Anticommuting sets for the Majorana–Hubbard model on a strip of four triangles

The γᵢ are Hermitian, with γᵢγⱼ + γⱼγᵢ = 2δᵢⱼ, and act on 8 states, of both fermion parities. A string is a Hermitian product such as iγ₁γ₂, and squares to 1. Enclose the lowest eigenvalue E₀ of
  (a) H = 2iγ₁γ₂ + 2iγ₁γ₃ − 2iγ₂γ₃ − 2iγ₂γ₄ − iγ₃γ₄ − 2iγ₃γ₅ − 2iγ₄γ₅ + 2iγ₄γ₆ + 2iγ₅γ₆ − 2γ₂γ₄γ₅γ₆
  (b) H = iγ₁γ₂ + 2iγ₁γ₃ − 2iγ₂γ₃ + 2iγ₂γ₄ + iγ₃γ₄ + 2iγ₃γ₅ − 2iγ₄γ₅ + 2iγ₄γ₆ + iγ₅γ₆ + 2γ₁γ₂γ₃γ₅

Bounds are rounded outwards (lower ones down, upper ones up). Percentages come from the rounded numbers as printed.

(a) Giving each term its own lowest eigenvalue, E₀ ≥ −19. These terms anticommute:
  iγ₁γ₂ with iγ₁γ₃, iγ₂γ₃, iγ₂γ₄, γ₂γ₄γ₅γ₆
  iγ₁γ₃ with iγ₂γ₃, iγ₃γ₄, iγ₃γ₅
  iγ₂γ₃ with iγ₂γ₄, iγ₃γ₄, iγ₃γ₅, γ₂γ₄γ₅γ₆
  iγ₂γ₄ with iγ₃γ₄, iγ₄γ₅, iγ₄γ₆
  iγ₃γ₄ with iγ₃γ₅, iγ₄γ₅, iγ₄γ₆, γ₂γ₄γ₅γ₆
  iγ₃γ₅ with iγ₄γ₅, iγ₅γ₆, γ₂γ₄γ₅γ₆
  iγ₄γ₅ with iγ₄γ₆, iγ₅γ₆
  iγ₄γ₆ with iγ₅γ₆
A sum Σ aP of mutually anticommuting strings squares to Σ a², so it is at least −√(Σ a²). Splitting the terms into such groups,
  2iγ₁γ₂ + 2iγ₁γ₃ ≥ −√(4 + 4) = −2√2
  −2iγ₂γ₃ − iγ₃γ₄ − 2iγ₃γ₅ − 2γ₂γ₄γ₅γ₆ ≥ −√(4 + 1 + 4 + 4) = −√13
  −2iγ₄γ₅ + 2iγ₄γ₆ + 2iγ₅γ₆ ≥ −√(4 + 4 + 4) = −2√3
  −2iγ₂γ₄ ≥ −2
and E₀ ≥ −2 − 2√2 − 2√3 − √13 ≥ −11.8981.

Putting a = ⟨P⟩ gives Σ⟨P⟩² ≤ 1 on any such set. These inequalities can be added with weights, even where the sets overlap. The weighted sets
  3 × {iγ₁γ₂, iγ₁γ₃, iγ₂γ₃}
  3 × {iγ₂γ₄, iγ₃γ₄, iγ₄γ₅, iγ₄γ₆}
  2 × {iγ₃γ₅, iγ₄γ₅, iγ₅γ₆}
  1 × {iγ₄γ₅, iγ₄γ₆, iγ₅γ₆}
  1 × {iγ₁γ₂, iγ₂γ₃, γ₂γ₄γ₅γ₆}
  2 × {iγ₂γ₃, iγ₃γ₄, iγ₃γ₅, γ₂γ₄γ₅γ₆}
add up to 4⟨iγ₁γ₂⟩² + 3⟨iγ₁γ₃⟩² + 6⟨iγ₂γ₃⟩² + 3⟨iγ₂γ₄⟩² + 5⟨iγ₃γ₄⟩² + 4⟨iγ₃γ₅⟩² + 6⟨iγ₄γ₅⟩² + 4⟨iγ₄γ₆⟩² + 3⟨iγ₅γ₆⟩² + 3⟨γ₂γ₄γ₅γ₆⟩² ≤ 12. By Cauchy–Schwarz, with each squared coupling divided by its coefficient in that sum,
  ⟨H⟩² ≤ 12·(4/4 + 4/3 + 4/6 + 4/3 + 1/5 + 4/4 + 4/6 + 4/4 + 4/3 + 4/3) = 592/5,
so E₀ ≥ −10.8812.

For an upper bound, start from the state with iγ₁γ₃ = iγ₅γ₆ = −1, iγ₂γ₄ = 1. With c = cos θ and s = sin θ, U = exp(iθG/2) has U†PU = cP + i·sPG if P anticommutes with G. Apply U in turn for
  G = iγ₄γ₅, c₁ = 15/17, s₁ = −8/17
  G = γ₂γ₃γ₄γ₆, c₂ = 15/17, s₂ = −8/17
  G = iγ₄γ₆, c₃ = 15/17, s₃ = −8/17
  G = iγ₁γ₂, c₄ = 24/25, s₄ = −7/25
Only products of the fixed strings have nonzero means in the starting state, so ⟨iγ₁γ₂⟩ = −s₁s₂ = −64/289, ⟨iγ₁γ₃⟩ = −c₂c₄ = −72/85, ⟨iγ₂γ₃⟩ = −c₂s₄ = 21/85, ⟨iγ₂γ₄⟩ = c₁c₃c₄ + c₁s₂s₃s₄ = 17016/24565, ⟨iγ₃γ₄⟩ = 0, ⟨iγ₃γ₅⟩ = −s₂ = 8/17, ⟨iγ₄γ₅⟩ = −c₁c₂s₃ = 1800/4913, ⟨iγ₄γ₆⟩ = s₁ = −8/17, ⟨iγ₅γ₆⟩ = −c₁c₂c₃ = −3375/4913, ⟨γ₂γ₄γ₅γ₆⟩ = c₂c₄ = 72/85. This gives ⟨H⟩ = 2·(−64/289) + 2·(−72/85) − 2·(21/85) − 2·(17016/24565) − 2·(8/17) − 2·(1800/4913) + 2·(−8/17) + 2·(−3375/4913) − 2·(72/85) ≤ −9.6996.

Hence −10.8812 ≤ E₀ ≤ −9.6996, a gap of 12% of the trial energy's depth below the spectrum's mean (at 0). Numerically (uncertified) E₀ ≈ −9.9758, so the lower bound has 77% of the slack. In the numerical ground state the sets have Σ⟨P⟩² ≈ 0.93, 0.93, 0.77, 0.93, 0.93, 0.96. Equality in the bound would need, among other things, ⟨iγ₃γ₄⟩ ≈ 0.22, ⟨iγ₁γ₂⟩ ≈ −0.55 and ⟨iγ₃γ₅⟩ ≈ 0.55, where that state has −0.11, −0.40 and 0.42.

(b) Term by term, E₀ ≥ −17. These terms anticommute:
  iγ₁γ₂ with iγ₁γ₃, iγ₂γ₃, iγ₂γ₄
  iγ₁γ₃ with iγ₂γ₃, iγ₃γ₄, iγ₃γ₅
  iγ₂γ₃ with iγ₂γ₄, iγ₃γ₄, iγ₃γ₅
  iγ₂γ₄ with iγ₃γ₄, iγ₄γ₅, iγ₄γ₆, γ₁γ₂γ₃γ₅
  iγ₃γ₄ with iγ₃γ₅, iγ₄γ₅, iγ₄γ₆, γ₁γ₂γ₃γ₅
  iγ₃γ₅ with iγ₄γ₅, iγ₅γ₆
  iγ₄γ₅ with iγ₄γ₆, iγ₅γ₆, γ₁γ₂γ₃γ₅
  iγ₄γ₆ with iγ₅γ₆
  iγ₅γ₆ with γ₁γ₂γ₃γ₅
Grouping the terms,
  2iγ₁γ₃ − 2iγ₂γ₃ + iγ₃γ₄ + 2iγ₃γ₅ ≥ −√(4 + 4 + 1 + 4) = −√13
  2iγ₂γ₄ + 2γ₁γ₂γ₃γ₅ − 2iγ₄γ₅ ≥ −√(4 + 4 + 4) = −2√3
  2iγ₄γ₆ + iγ₅γ₆ ≥ −√(4 + 1) = −√5
  iγ₁γ₂ ≥ −1
and E₀ ≥ −1 − 2√3 − √5 − √13 ≥ −10.3058.

The weighted sets
  2 × {iγ₁γ₂, iγ₁γ₃, iγ₂γ₃}
  1 × {iγ₁γ₂, iγ₂γ₃, iγ₂γ₄}
  6 × {iγ₁γ₃, iγ₂γ₃, iγ₃γ₄, iγ₃γ₅}
  6 × {iγ₂γ₄, iγ₃γ₄, iγ₄γ₅, γ₁γ₂γ₃γ₅}
  2 × {iγ₂γ₄, iγ₃γ₄, iγ₄γ₅, iγ₄γ₆}
  4 × {iγ₄γ₅, iγ₄γ₆, iγ₅γ₆}
add up to 3⟨iγ₁γ₂⟩² + 8⟨iγ₁γ₃⟩² + 9⟨iγ₂γ₃⟩² + 9⟨iγ₂γ₄⟩² + 14⟨iγ₃γ₄⟩² + 6⟨iγ₃γ₅⟩² + 12⟨iγ₄γ₅⟩² + 6⟨iγ₄γ₆⟩² + 4⟨iγ₅γ₆⟩² + 6⟨γ₁γ₂γ₃γ₅⟩² ≤ 21. By Cauchy–Schwarz,
  ⟨H⟩² ≤ 21·(1/3 + 4/8 + 4/9 + 4/9 + 1/14 + 4/6 + 4/12 + 4/6 + 1/4 + 4/6) = 1103/12,
so E₀ ≥ −9.5874.

For an upper bound, start from the state with iγ₁γ₃ = iγ₄γ₆ = −1, iγ₂γ₅ = 1. Apply U in turn for
  G = iγ₁γ₅, c₁ = 3/5, s₁ = −4/5
  G = iγ₂γ₆, c₂ = 15/17, s₂ = 8/17
  G = iγ₁γ₂, c₃ = 15/17, s₃ = −8/17
  G = iγ₅γ₆, c₄ = 24/25, s₄ = 7/25
Then ⟨iγ₁γ₂⟩ = s₁c₂ = −12/17, ⟨iγ₁γ₃⟩ = −c₁c₃ = −9/17, ⟨iγ₂γ₃⟩ = −c₁s₃ = 24/85, ⟨iγ₂γ₄⟩ = −s₂c₃ = −120/289, ⟨iγ₃γ₄⟩ = 0, ⟨iγ₃γ₅⟩ = s₁c₄ = −96/125, ⟨iγ₄γ₅⟩ = c₂s₄ = 21/85, ⟨iγ₄γ₆⟩ = ⟨γ₁γ₂γ₃γ₅⟩ = −c₂c₄ = −72/85, ⟨iγ₅γ₆⟩ = −c₁s₂ = −24/85. This gives ⟨H⟩ = −12/17 + 2·(−9/17) − 2·(24/85) + 2·(−120/289) + 2·(−96/125) − 2·(21/85) + 2·(−72/85) − 24/85 + 2·(−72/85) ≤ −8.8605.

Hence −9.5874 ≤ E₀ ≤ −8.8605, a gap of 8.2% of the trial energy's depth below the spectrum's mean (at 0). Numerically E₀ ≈ −8.9887, so the lower bound has 82% of the slack. In the ground state the sets have Σ⟨P⟩² ≈ 0.91, 0.69, 0.93, 0.97, 0.97, 0.91. Equality in the bound would need, among other things, ⟨iγ₅γ₆⟩ ≈ −0.55, ⟨iγ₃γ₅⟩ ≈ −0.73 and ⟨iγ₂γ₄⟩ ≈ −0.49, where that state has −0.30, −0.61 and −0.38.